Energy bounds for the spin-1 XX chain with copper-mean bonds

An infinite chain has spins Sₙ of length 1 (ħ = 1). A bond of type A adds SˣₙSˣₙ₊₁ + SʸₙSʸₙ₊₁ to H, and one of type B adds 0.5 (SˣₙSˣₙ₊₁ + SʸₙSʸₙ₊₁). The letters are those of the infinite word that A → ABB, B → A generates. Bound the ground-state energy per site, e.

Bounds are rounded outwards (lower ones down, upper ones up). Gaps come from the printed bounds.

The word begins ABBAAABBABBABBAAABBAAABB. The letter counts transform by [[1, 1], [2, 0]], with leading eigenvalue 2, so A and B have frequencies 1/2 and 1/2. Counting longer words in the substituted ones gives theirs likewise. Share each term equally among the windows of three spins that hold it. H is the sum of the windows' operators, so e is at least the mean of their lowest levels.

bonds | frequency | operator | lowest level
AA | 1/4 | 0.5 (Sˣ₁Sˣ₂ + Sʸ₁Sʸ₂) + 0.5 (Sˣ₂Sˣ₃ + Sʸ₂Sʸ₃) | −√6/2 ≈ −1.2247
AB | 1/4 | 0.5 (Sˣ₁Sˣ₂ + Sʸ₁Sʸ₂) + 0.25 (Sˣ₂Sˣ₃ + Sʸ₂Sʸ₃) | −0.9248
BA | 1/4 | 0.25 (Sˣ₁Sˣ₂ + Sʸ₁Sʸ₂) + 0.5 (Sˣ₂Sˣ₃ + Sʸ₂Sʸ₃) | −0.9248
BB | 1/4 | 0.25 (Sˣ₁Sˣ₂ + Sʸ₁Sʸ₂) + 0.25 (Sˣ₂Sˣ₃ + Sʸ₂Sʸ₃) | −√6/4 ≈ −0.6124

So e ≥ −0.9217.

On four spins equal shares give −0.8981. Shares may depend on the word, if they still add up along the chain. These optimized and rounded ones do better:

bonds | frequency | operator | lowest level
AAA | 1/8 | 0.25 (Sˣ₁Sˣ₂ + Sʸ₁Sʸ₂) + 0.5 (Sˣ₂Sˣ₃ + Sʸ₂Sʸ₃) + 0.25 (Sˣ₃Sˣ₄ + Sʸ₃Sʸ₄) | −1.1764
AAB | 1/8 | 0.25 (Sˣ₁Sˣ₂ + Sʸ₁Sʸ₂) + 0.75 (Sˣ₂Sˣ₃ + Sʸ₂Sʸ₃) + 0.5 (Sˣ₃Sˣ₄ + Sʸ₃Sʸ₄) | −1.7664
ABB | 1/4 | 0 | 0
BAA | 1/8 | 0.5 (Sˣ₁Sˣ₂ + Sʸ₁Sʸ₂) + 0.75 (Sˣ₂Sˣ₃ + Sʸ₂Sʸ₃) + 0.25 (Sˣ₃Sˣ₄ + Sʸ₃Sʸ₄) | −1.7664
BAB | 1/8 | 0.5 (Sˣ₁Sˣ₂ + Sʸ₁Sʸ₂) + Sˣ₂Sˣ₃ + Sʸ₂Sʸ₃ + 0.5 (Sˣ₃Sˣ₄ + Sʸ₃Sʸ₄) | −2.3528
BBA | 1/4 | 0 | 0

So e ≥ −0.8828.

On five spins equal shares give −0.8825. These optimized and rounded ones do better:

bonds | frequency | operator | lowest level
AAAB | 1/8 | 0.15 (Sˣ₁Sˣ₂ + Sʸ₁Sʸ₂) + 0.45 (Sˣ₂Sˣ₃ + Sʸ₂Sʸ₃) + 0.6 (Sˣ₃Sˣ₄ + Sʸ₃Sʸ₄) + 0.25 (Sˣ₄Sˣ₅ + Sʸ₄Sʸ₅) | −1.6742
AABB | 1/8 | 0.05 (Sˣ₁Sˣ₂ + Sʸ₁Sʸ₂) + 0.25 (Sˣ₂Sˣ₃ + Sʸ₂Sʸ₃) + 0.2 (Sˣ₃Sˣ₄ + Sʸ₃Sʸ₄) + 0.05 (Sˣ₄Sˣ₅ + Sʸ₄Sʸ₅) | −0.6372
ABBA | 1/4 | 0 | 0
BAAA | 1/8 | 0.25 (Sˣ₁Sˣ₂ + Sʸ₁Sʸ₂) + 0.6 (Sˣ₂Sˣ₃ + Sʸ₂Sʸ₃) + 0.45 (Sˣ₃Sˣ₄ + Sʸ₃Sʸ₄) + 0.15 (Sˣ₄Sˣ₅ + Sʸ₄Sʸ₅) | −1.6742
BABB | 1/8 | 0.15 (Sˣ₁Sˣ₂ + Sʸ₁Sʸ₂) + 0.5 (Sˣ₂Sˣ₃ + Sʸ₂Sʸ₃) + 0.3 (Sˣ₃Sˣ₄ + Sʸ₃Sʸ₄) + 0.05 (Sˣ₄Sˣ₅ + Sʸ₄Sʸ₅) | −1.1595
BBAA | 1/8 | 0.05 (Sˣ₁Sˣ₂ + Sʸ₁Sʸ₂) + 0.2 (Sˣ₂Sˣ₃ + Sʸ₂Sʸ₃) + 0.25 (Sˣ₃Sˣ₄ + Sʸ₃Sʸ₄) + 0.05 (Sˣ₄Sˣ₅ + Sʸ₄Sʸ₅) | −0.6372
BBAB | 1/8 | 0.05 (Sˣ₁Sˣ₂ + Sʸ₁Sʸ₂) + 0.3 (Sˣ₂Sˣ₃ + Sʸ₂Sʸ₃) + 0.5 (Sˣ₃Sˣ₄ + Sʸ₃Sʸ₄) + 0.15 (Sˣ₄Sˣ₅ + Sʸ₄Sʸ₅) | −1.1595

So e ≥ −0.8678.

From above, cut the chain into blocks in symmetrized ground states, so that cut bonds average to zero. For example, open blocks have ground energies −1.414 for A, −0.707 for B, −3.575 for AAA, −2.956 for AAB, −2.428 for ABB and −2.353 for BAB. Optimized cuts give e ≤ −0.530 for blocks of up to 2 spins, −0.713 for 4, −0.766 for 6, −0.784 for 8 and −0.797 for 10. With up to six, the main blocks are BAAAB (56.2% of the spins), ABBA (31.2%) and AAA (12.5%), which as rounded add up to 99.9%. After 10 substitutions A and B become blocks of 1365 and 683 spins that tile the chain with the frequencies of A and B. On them, matrix-product states of bond dimension 16 have energies of at most −1149.56 and −574.82, so the mean energy over the mean length gives e ≤ −0.841.

In the optimized lower bounds below, each window may pass to the next any operator on their common spins, which can beat the shares printed above. A gap is the distance to −0.841, as a fraction of |e| ≈ 0.841.

spins | words | equal shares | gap | optimized | gap | time
3 | 4 | −0.9217 | 9.6% | −0.914 | 8.7% | 0.3 s
4 | 6 | −0.8981 | 6.8% | −0.880 | 4.6% | 1 s
5 | 7 | −0.8825 | 4.9% | −0.866 | 3.0% | 18 s

Hence −0.866 ≤ e ≤ −0.841. The lower bound comes from the optimized windows of five spins in this table, by a separate certificate that is not printed.